Ground-state energy in 16 dimensions of matter with the Yukawa repulsion exp(−6r)/r

Identical classical particles lie in 16 dimensions at mean density 1, with the pair energy v(r) = exp(−6r)/r. Bound e₀, the infimum of the energy per particle e over all periodic configurations, with any cell and any number of particles in it.

Bounds are rounded outwards (lower ones down, upper ones up). Gaps come from the printed bounds, and shares of the slack are rounded so that they add up.

The potential is a mixture of Gaussians, v = ∫ exp(−τr²) dμ with dμ = exp(−9/τ) dτ/√(πτ). Each is positive and has a positive transform, so it contributes at least the larger of 0 and [(π/τ)⁸ − 1]/2. So split v at τ = π into the narrow part s and the wide part w, with ŵ(k) = ∫₀^π (π/τ)⁸ exp(−π²k²/τ) dμ. Poisson summation gives
e = b + ½ Σ n s(r) + ½ Σ m ŵ(k),
where n is the mean number of partners at distance r, m ≥ 0 is the Bragg intensity at |k| > 0 (1 for each reciprocal vector of a lattice), and transforms use exp(−2πik·x). Both sums are nonnegative, as in Onsager's argument, so e₀ ≥ b = [ŵ(0) − w(0)]/2 ≈ (0.6869214 − 0.0139014)/2, which rounds down to 0.3365100.

Crystals, with both sums taken over all shells and their tails bounded:
crystal | first two r (n) | ½ Σ n s | first two k (m) | ½ Σ m ŵ | e, at most
Barnes–Wall | 1.682 (4320), 2.06 (61440) | 0.002691 | 1.682 (4320), 2.06 (61440) | 0.003123 | 0.342324
D₁₆⁺ | 1.414 (480), 2 (61920) | 0.006149 | 1.414 (480), 2 (61920) | 0.007514 | 0.350173
D₁₆* | 1.044 (32), 1.477 (480) | 0.0177783 | 1.354 (480), 1.915 (29152) | 0.0140759 | 0.368365
D₁₆ | 1.354 (480), 1.915 (29152) | 0.0113272 | 1.044 (32), 1.477 (480) | 0.0237612 | 0.371599
ℤ¹⁶ | 1 (32), 1.414 (480) | 0.028380 | 1 (32), 1.414 (480) | 0.038163 | 0.403053

The sums can't both be small. For any radial Schwartz function g, Σ n g(r) − Σ m ĝ(k) = ĝ(0) − g(0), so g ≤ s and ĝ ≥ −ŵ give Cohn and Kumar's bound e₀ ≥ b + [ĝ(0) − g(0)]/2. One shell, the same in r and k, satisfies this identity for every cubic in x = πr² times e⁻ˣ if x² − 15x + 45 = 0 and n = m = eˣ/((1/4)x − 1). The larger root is x = 10.85, so r = 1.8588 and n = 30199. A cubic can thus gain at most (30199/2)(1.234×10⁻⁷ + 1.401×10⁻⁷), which rounds up to 0.00398. With x = πr² and y = πk², the transform takes x, x², x³ times e⁻ˣ to 8 − y, 72 − 18y + y², 720 − 270y + 30y² − y³ times e⁻ʸ. So
g = (−0.00446 − (4.54×10⁻⁵)x + 0.000328x² − (2.15×10⁻⁵)x³) e⁻ˣ has
ĝ = (0.0033128 − (5.36×10⁻⁵)y − 0.000317y² + (2.15×10⁻⁵)y³) e⁻ʸ.
Interval arithmetic proves both inequalities for this pair, which gains 0.0038864: e₀ ≥ 0.3403.

Optimized polynomials, verified in the same way. Gaps are relative to the correlation energy, 0.006742, by which the upper bound undercuts the 0.349066 of uncorrelated particles. The shells (uncertified) are the first with a weight over 0.001 in the relaxed optimum, the cheapest n, m ≥ 0 that obey Poisson's formula to that degree. No configuration need have them.
degree | r (n) | k (m) | lower bound | gap | seconds
3 | 1.859 (3.02×10⁴) | 1.859 (3.02×10⁴) | 0.34048 | 27% | 0.06
7 | 1.778 (1.29×10⁴), 2.38 (1.06×10⁶) | 1.778 (1.29×10⁴), 2.38 (1.06×10⁶) | 0.341371 | 14% | 0.1
11 | 1.753 (9825), 2.288 (4.75×10⁵) | 1.753 (9825), 2.288 (4.75×10⁵) | 0.341634 | 10% | 0.1
19 | 1.741 (8620), 2.243 (3.16×10⁵) | 1.741 (8620), 2.243 (3.16×10⁵) | 0.341750 | 8.5% | 0.1
31 | 1.739 (8440), 2.235 (293025) | 1.739 (8440), 2.235 (293025) | 0.341761 | 8.4% | 0.2
So 0.341761 ≤ e₀ ≤ 0.342324.

On the Barnes–Wall crystal, the slack n (s − g)/2 or m (ŵ + ĝ)/2 of the last g is shared as 15.1% at r = 1.682, 25.3% at r = 2.06, 7.0% at r = 2.378, 16.1% at k = 1.682, 26.0% at k = 2.06, 7.1% at k = 2.378 and 3.4% farther out.